A particle in an undecomino

A B C ·
D E F G
H I J K

A to K are unit squares. Bound the lowest eigenvalue λ of the continuum −∇² in the lettered region, with ψ = 0 on its walls. How much does λ rise when one square is removed?

Bounds, including those on each rise, are rounded outwards (lower ones down, upper ones up). Gaps and rises come from the printed bounds.

Enlarging the region lowers λ, so the enclosing 4×3 box gives λ ≥ π²(1/16 + 1/9) ≥ 1.713. Rounding it into a disc of the same area 11 also lowers it (Faber–Krahn), so λ ≥ 2.4048²π/11 ≥ 1.651. Along a wall-to-wall chord of length ℓ, the kinetic energy is at least π²/ℓ² per unit probability. Summed over the axis-parallel chords through a point, 1/ℓ² is 1/16 + 1/9 = 25/144 in D, E, F, H, I and J; 1/9 + 1/9 = 2/9 in A, B and C; 1/16 + 1/4 = 5/16 in G and K. So λ ≥ 25π²/144 ≥ 1.713.

The inscribed 3×3 rectangle ABCDEFHIJ gives λ ≤ 2π²/9 ≤ 2.194. A better trial state mixes the normalized ground states of two rectangles, each extended by zero: u₁ on ABCDEFHIJ (3×3, level 2.194) and u₂ on DEFGHIJK (4×2, level 3.085). Where they overlap, (∫uᵢuⱼ, ∫∇uᵢ·∇uⱼ) is (0.722, 1.24) for u₁u₂. These are rounded to the safe side, and ψ = 10u₁ + 3u₂ has ∫ψ² ≥ 152.32 and ∫|∇ψ|² ≤ 321.565, so λ ≤ 2.112.

Hersch's method gives each shared edge its own number p, and adds p∫ψ² over that edge to the energy on one side and −p∫ψ² on the other, which changes nothing in total. Each square then separates into intervals with these Robin coefficients at their ends (∞ at walls), and λ is at least the lowest square's level. The table gives each interval's two coefficients and its ground state, with rounded constants and coordinates measured within the square, and adds up the exact levels, each rounded down.

square | x ends: ground state | y ends: ground state | level ≥
A | (∞, −0.71): sin(0.906x) | (−0.61, ∞): sin(1.04(1−y)) | 0.821 + 1.082 = 1.903
B | (0.71, 0.25): cos(0.921x − 0.66) | (−0.62, ∞): sin(1.03(1−y)) | 0.849 + 1.057 = 1.906
C | (−0.25, ∞): sin(1.39(1−x)) | (−1.01, ∞): sinh(0.173(1−y)) | 1.941 − 0.031 = 1.910
D | (∞, −0.72): sin(0.891x) | (0.61, 0.61): cos(1.05y − 0.53) | 0.794 + 1.105 = 1.899
E | (0.72, 0.22): cos(0.908x − 0.67) | (0.57, 0.62): cos(1.04y − 0.50) | 0.824 + 1.080 = 1.904
F | (−0.22, 1.42): sin(0.791(1−x) + 0.51) | (0.48, 1.01): cos(1.13y − 0.40) | 0.626 + 1.278 = 1.904
G | (−1.42, ∞): sinh(1.17(1−x)) | (0.44, ∞): sin(1.81(1−y)) | −1.371 + 3.273 = 1.902
H | (∞, −0.71): sin(0.906x) | (∞, −0.61): sin(1.04y) | 0.821 + 1.082 = 1.903
I | (0.71, 0.13): cos(0.849x − 0.70) | (∞, −0.57): sin(1.09y) | 0.720 + 1.184 = 1.904
J | (−0.13, 0.86): cos(0.703x + 0.18) | (∞, −0.48): sin(1.19y) | 0.493 + 1.407 = 1.900
K | (−0.86, ∞): sin(0.639(1−x)) | (∞, −0.44): sin(1.23y) | 0.408 + 1.503 = 1.911

Hence λ ≥ 1.899, set by D. Subdividing tightens this. Each row below uses the optimal p on its grid for the lower bound, and Rayleigh–Ritz with piecewise biquadratic functions for the upper one. Graded parts grow as 1:3:5:… from both ends.

parts per side | numbers p | functions | lower | upper | gap/upper | time
1 | 15 | 31 | 1.904 | 1.960 | 2.9% | 20 ms
2 equal | 74 | 149 | 1.924 | 1.953 | 1.5% | 30 ms
4 equal | 324 | 649 | 1.937 | 1.950 | 0.67% | 60 ms
8 equal | 1352 | 2705 | 1.9434 | 1.9490 | 0.29% | 0.2 s
8 graded | 1352 | 2705 | 1.9455 | 1.9485 | 0.15% | 0.1 s
16 graded | 5520 | 11041 | 1.94757 | 1.94841 | 0.043% | 0.7 s

The certificate's 1.899 closes 79% of the gap between the chords' 1.713 and the upper bound 1.94841.

Removing a square can only raise λ. The same method encloses the new level, here for seven of the squares, favouring the well-occupied ones, beside the (uncertified) probability that each held before. Rises are measured from [1.94757, 1.94841].

removed | probability | lower | upper | rise
B | 9.4% | 2.860 | 2.865 | 46% to 48%
E | 31% | 4.462 | 4.471 | 129% to 130%
F | 20% | 3.404 | 3.409 | 74% to 76%
G | 1.9% | 2.170 | 2.172 | 11% to 12%
H | 2.7% | 2.317 | 2.323 | 18% to 20%
I | 11% | 3.132 | 3.141 | 60% to 62%
J | 8.1% | 2.692 | 2.697 | 38% to 39%